Closed-form bounds for 1,4-diphenylbutadiene in the Hubbard model

The molecule is C₁₆H₁₄, with the SMILES C(C=Cc1ccccc1)=Cc1ccccc1. Its 16 carbons, numbered in that order, have one π orbital each, and the 17 bonds are 1–2–…–9, 10–11–…–16, 1–10, 4–9 and 11–16. The Hamiltonian is H = −t Σ hᵢⱼ + U Σ nᵢ↑nᵢ↓, where hᵢⱼ = Σσ (c†ᵢσ cⱼσ + h.c.) hops along a bond. Here t = 1 and U = 1, so energies are in units of t.

We bracket E₀, the lowest energy of this finite lattice model with 16 π electrons, from the bond graph and its spectrum. Working figures are rounded, while bounds come from interval arithmetic.

Bounds are rounded outwards (lower ones down, upper ones up), and working figures to the nearest. Gaps and percentages come from the printed bounds, and a percentage after “at least” is rounded down.

The graph is bipartite, with the eight atoms 1, 3, 5, 7, 9, 11, 13 and 15 on one sublattice and eight on the other, so by Lieb's theorem the ground state has spin 0. Its adjacency matrix A has no zero eigenvalues, and the eigenvalues are ±x, where y = x² solves y⁸ − 17y⁷ + 116y⁶ − 411y⁵ + 821y⁴ − 939y³ + 590y² − 177y + 16 = 0. So x = 2.1829, 2.1227, 1.6673, 1.3417, 1 (three times) and 0.3859. Dropping the repulsion gives E₀ ≥ −2Σx ≥ −21.402.

Langer and Mattis's bound splits H − 4 by spin, into two copies of Tσ + 0.25Σsᵢ(nᵢσ − ½), where Tσ is one spin's hopping and sᵢ = 2nᵢ,−σ − 1 = ±1 is conserved. With s the diagonal matrix of those signs, each is at least −½tr√(A² + 0.0625 − 0.25(As + sA)). Changing sign on one sublattice reverses only the last term, so by concavity it can be dropped:
E₀ ≥ 4 − tr√(A² + 0.0625) ≈ 4 − 2(2.1972 + 2.1374 + 1.6859 + 1.3648 + 3×1.0308 + 0.4598) = −17.8750, and the certified bound is E₀ ≥ −17.875.

Counting closed walks avoids the eigenvalues. From tr A² = 34, Jensen's inequality gives E₀ ≥ 4 − 16√(17/8 + 0.0625) ≥ −19.665. The graph has 17 bonds, 20 two-bond paths, 23 three-bond paths, two three-armed stars and two 6-cycles, so tr A⁴ = 2×17 + 4×20 = 114 and tr A⁶ = 2×17 + 12×20 + 6×23 + 12×2 + 12×2 = 460. The Gauss rule with these moments of y = x² has nodes at the roots of 167y² − 871y + 661, 0.9218 and 4.2937, with weights 10.2908 and 5.7092. It can only overestimate √(y + 0.0625), whose fourth derivative is negative, so E₀ ≥ −18.126, which recovers 86% of the 1.790 that Jensen lost.

From above, the free determinant has double occupancy 1/4 on each atom, so E₀ ≤ 4 − 2Σx ≤ −17.401.

The free determinant Φ can also be mixed with Σ(nᵢ↑ − ½)(nᵢ↓ − ½)Φ. Φ's bond orders pᵢⱼ = (sign A)ᵢⱼ are 0.513 (1–2), 0.781 (1–10), 0.444 (3–4), 0.596 (4–5), 0.683 (5–6) and 0.655 (6–7) up to symmetry. Before rounding, they have Σp⁴ = 3.087 over all pairs and Σp³ = 4.510 over bonds. By Wick's theorem the new state has norm² v = (16 + 2×3.087)/16 = 1.386, and lies (21.401 + 2×4.510)/(4v) = 5.487 above Φ. This two-state mixture has about −17.401 + 2.7435 − √(2.7435² + v), and gives E₀ ≤ −17.642.

With the two-state mixture, −17.875 ≤ E₀ ≤ −17.642, a gap of 1.3% of that state's binding energy from separate atoms. A matrix-product state of bond dimension 200 reaches −17.675, so at least 14% of that gap is on the upper side. The ground state is also a trial state at any other U′, with energy E₀ + (U′ − 1)D, where D = Σ⟨nᵢ↑nᵢ↓⟩. Langer and Mattis's bound is −19.523 at U′ = 0.5 and −15.157 at U′ = 2, so (−15.157 + 17.675)/1 ≤ D ≤ (−17.675 + 19.523)/0.5. The mean double occupancy D/16 therefore lies between 0.157 and 0.231.